Building Bazley's bound for ¹Σ⁺, ³Σ⁺ and ³Π in BLiH⁷⁺ (line, R = 1.5 bohr)

Two electrons move in the continuum around fixed nuclei: B, Li and H lie on a line in that order, with spacing R, where R = 1.5. In atomic units Ĥ = h₁ + h₂ + 1/r₁₂, with h = −∇²/2 − 5/r_B − 3/r_Li − 1/r_H. Energies omit the nuclear repulsion, 3/1.5 + 15/1.5 + 5/3 ≈ 13.667. The point group is C∞v, of whose rotations about the z axis only multiples of 45° are used to sort the states. In each of the sectors ¹Σ⁺ (totally symmetric), ³Σ⁺ and ³Π (transforming like x), the levels are E₀ ≤ E₁ ≤ …, with each multiplet counted once. Which configurations carry the lower bound on E₀?

Bounds are rounded outwards (lower ones down, upper ones up). Gaps and percentages come from the printed numbers.

The states of h below −2.26 are counted by the eigenvalues above 1 of its Birman–Schwinger kernel. Expanding that in 1950 Sturmians, with a bound on the rest, shows that eigenvalue number 24 is at most 0.966, so there are only 23: 9×σ + 5×π + 2×δ. Gaussian orbitals |i⟩ approximate those, and 4×σ + 2×π more, marked °, allow for correlation. Bounds on their residuals prove h ≥ Σ eᵢ|i⟩⟨i| − 2.26(1 − P), where P projects on all 31. These are the main ones used below, with their radius about the centre of charge, their mean inverse distance from each kind of centre (which shows where they sit) and their e:

orbital | √⟨r²⟩ | ⟨1/r_B⟩ | ⟨1/r_Li⟩ | ⟨1/r_H⟩ | e
1σ | 0.893 | 4.99 | 0.67 | 0.33 | −14.846
2σ | 0.812 | 0.75 | 2.93 | 0.63 | −8.578
3σ | 0.997 | 1.30 | 1.25 | 0.50 | −5.522
1π | 1.19 | 1.23 | 0.73 | 0.37 | −5.413
4σ | 1.6 | 1.31 | 0.50 | 0.29 | −4.847
5σ | 1.9 | 0.48 | 0.99 | 1.06 | −4.085
2π | 1.4 | 0.76 | 0.93 | 0.52 | −4.044
6σ | 2.0 | 0.64 | 0.65 | 0.82 | −3.230
3π | 2.3 | 0.61 | 0.49 | 0.33 | −2.899
4π | 2.1 | 0.57 | 0.59 | 0.55 | −2.660
8σ | 2.8 | 0.62 | 0.36 | 0.25 | −2.579
5π | 2.7 | 0.47 | 0.52 | 0.36 | −2.329
10σ° | 1.3 | 3.13 | 0.73 | 0.42 | −1.257
11σ° | 1.7 | 0.89 | 1.51 | 0.55 | −1.163
6π° | 1.6 | 0.92 | 1.33 | 0.46 | −1.058
7π° | 1.5 | 2.08 | 0.77 | 0.37 | −0.421
12σ° | 1.6 | 3.43 | 1.10 | 0.35 | −0.130

Without repulsion a configuration has its bare energy, the sum of its e. A state with an electron outside P is only known to lie above −14.846 − 2.26 = −17.106, a ceiling on every bound from these orbitals. Bazley's projection restores part of the repulsion: by Cauchy–Schwarz, 1/r₁₂ is at least the operator that is (Q r₁₂ Q)⁻¹ on a set Q of configurations and 0 elsewhere, so that replacement lowers every level. A bound is set either by an eigenvalue of the matrix inside Q or by something left outside. Q starts from the lowest configuration. Each later step adds the lowest one outside if that holds the bound down, and otherwise the one that gains most at that step. The first few give a certificate: with their bare energies D on a diagonal and a rounded matrix M ≥ Q r₁₂ Q, completing squares in D + M⁻¹ − x leaves as many negative ones as there are eigenvalues below x. That is done with the exact M⁻¹ and shown rounded, without terms under 0.0005, and rounding M and x can leave it a little below the table's row for the same configurations. The conclusions use each table's last row, and not these short certificates.

¹Σ⁺ has 13·14/2 (σ⊗σ) + 7·8/2 (π⊗π) + 2·3/2 (δ⊗δ) = 122 configurations. From above, 128 correlated Gaussians give −26.7231, which leaves 2.9689 to recover from bare (1σ)².

added to Q | its bare energy | bound set by | E₀ ≥ | recovered
(1σ)² | −14.846 − 14.846 = −29.692 | Q's matrix | −27.412 | 76.8%
1σ 4σ | −14.846 − 4.847 = −19.693 | Q's matrix | −27.369 | 78.2%
1σ 12σ° | −14.846 − 0.130 = −14.976 | Q's matrix | −27.324 | 79.8%
1σ 8σ | −14.846 − 2.579 = −17.425 | Q's matrix | −27.289 | 80.9%
1σ 3σ | −14.846 − 5.522 = −20.368 | Q's matrix | −27.264 | 81.8%
1σ 10σ° | −14.846 − 1.257 = −16.103 | Q's matrix | −27.235 | 82.8%
1σ 6σ | −14.846 − 3.230 = −18.076 | Q's matrix | −27.200 | 83.9%
all 122 |  | Q's matrix | −27.022 | 89.9%

For the first three, with x = −27.332:

rows of M | rows of M⁻¹, to four decimals | diagonal of D + M⁻¹ − x
0.440  −0.101  −0.078 | 2.3719  0.2578  0.2258 | 0.0119
−0.101  1.106  −0.202 | 0.2578  0.9651  0.2048 | 8.6041
−0.078  −0.202  1.050 | 0.2258  0.2048  1.0086 | 13.3646

The quadratic form is about 13.365(v₃ + 0.017v₁ + 0.015v₂)² + 8.601(v₂ + 0.030v₁)² + 0.0006v₁². Outside Q nothing is below 1σ 2σ at −23.424, so E₀ ≥ −27.332, against the table's −27.324.

³Σ⁺ has 13·12/2 (σ⊗σ) + 7·6/2 (π⊗π) + 2·1/2 (δ⊗δ) = 100 configurations. From above, 256 correlated Gaussians give −22.7006, which leaves 0.7234 to recover from bare 1σ 2σ.

added to Q | its bare energy | bound set by | E₀ ≥ | recovered
1σ 2σ | −14.846 − 8.578 = −23.424 | Q's matrix | −22.755 | 92.5%
1σ 3σ | −14.846 − 5.522 = −20.368 | Q's matrix | −22.738 | 94.8%
2σ 3σ | −8.578 − 5.522 = −14.100 | Q's matrix | −22.735 | 95.2%
2σ 4σ | −8.578 − 4.847 = −13.425 | Q's matrix | −22.733 | 95.5%
1σ 6σ | −14.846 − 3.230 = −18.076 | Q's matrix | −22.730 | 95.9%
1σ 5σ | −14.846 − 4.085 = −18.931 | Q's matrix | −22.728 | 96.2%
1σ 11σ° | −14.846 − 1.163 = −16.009 | Q's matrix | −22.726 | 96.5%
all 100 |  | Q's matrix | −22.712 | 98.4%

For the first three, with x = −22.736:

rows of M | rows of M⁻¹, to four decimals | diagonal of D + M⁻¹ − x
1.496  −0.246  −0.102 | 0.6954  0.1431  0.0507 | 0.0074
−0.246  1.185  0.030 | 0.1431  0.8738  −0.0088 | 3.2418
−0.102  0.030  1.314 | 0.0507  −0.0088  0.7652 | 9.4012

The quadratic form is about 9.401(v₃ + 0.005v₁ − 0.001v₂)² + 3.242(v₂ + 0.044v₁)² + 0.0008v₁². Outside Q nothing is below 1σ 4σ at −19.693, so E₀ ≥ −22.736, against the table's −22.735.

³Π has 13·7 (σ⊗π) + 7·2 (π⊗δ) = 105 configurations. From above, 256 correlated Gaussians give −19.2207, which leaves 1.0383 to recover from bare 1σ 1π.

added to Q | its bare energy | bound set by | E₀ ≥ | recovered
1σ 1π | −14.846 − 5.413 = −20.259 | Q's matrix | −19.339 | 88.6%
1σ 3π | −14.846 − 2.899 = −17.745 | Q's matrix | −19.322 | 90.2%
1σ 2π | −14.846 − 4.044 = −18.890 | Q's matrix | −19.308 | 91.6%
1σ 6π° | −14.846 − 1.058 = −15.904 | Q's matrix | −19.301 | 92.3%
1σ 7π° | −14.846 − 0.421 = −15.267 | Q's matrix | −19.290 | 93.3%
1σ 4π | −14.846 − 2.660 = −17.506 | Q's matrix | −19.282 | 94.1%
1σ 5π | −14.846 − 2.329 = −17.175 | Q's matrix | −19.277 | 94.6%
all 105 |  | Q's matrix | −19.247 | 97.5%

For the first three, with x = −19.31:

rows of M | rows of M⁻¹, to four decimals | diagonal of D + M⁻¹ − x
1.088  −0.237  −0.267 | 0.9747  0.0958  0.1415 | 0.0257
−0.237  2.121  0.196 | 0.0958  0.4860  −0.0408 | 2.0510
−0.267  0.196  1.706 | 0.1415  −0.0408  0.6130 | 1.0330

The quadratic form is about 2.051(v₂ + 0.047v₁ − 0.020v₃)² + 1.032(v₃ + 0.139v₁)² + 0.0013v₁². Outside Q nothing is below 1σ 4π at −17.506, so E₀ ≥ −19.31, against the table's −19.308.

Taking out of the full Q every configuration with an orbital of one symmetry lowers the bounds by:

orbitals | ¹Σ⁺ | ³Σ⁺ | ³Π
σ | 2.670 (to bare (1σ)²) | 0.712 (to bare 1σ 2σ) | 1.012 (to bare 1σ 1π)
π | 0.058 | 0.002 | 1.012 (to bare 1σ 1π)
δ | under 0.001 | under 0.001 | 0.003

The full bounds took 17 s. In the vector that attains each (uncertified), the slack comes from the projected repulsion and from replacing h by e. Those two parts reach from the unrounded bound up to that vector's own true energy, and so need not add up to the gap to the Gaussians' upper bound. That gap is also given relative to the ionization energy (the ion's ground energy, from a separate trial function, less this level's upper bound: −14.842 + 26.723 = 11.881 for ¹Σ⁺, −14.842 + 22.700 = 7.858 for ³Σ⁺, −14.842 + 19.220 = 4.378 for ³Π).

sector | leading weights | true − projected repulsion | ⟨h₁ + h₂⟩ − bare | gap
¹Σ⁺ | (1σ)² 0.992, 1σ 4σ 0.0019, 1σ 3σ 0.0014 | 2.8893 − 2.5897 = 0.2996 | 0.0228 | 0.2989 (2.5%)
³Σ⁺ | 1σ 2σ 0.997, 1σ 3σ 0.0023, 1σ 5σ 0.00011 | 0.7040 − 0.7019 = 0.0021 | 0.0097 | 0.0114 (0.15%)
³Π | 1σ 1π 0.957, 1σ 2π 0.033, 1σ 3π 0.0049 | 0.9606 − 0.9391 = 0.0215 | 0.0113 | 0.0263 (0.60%)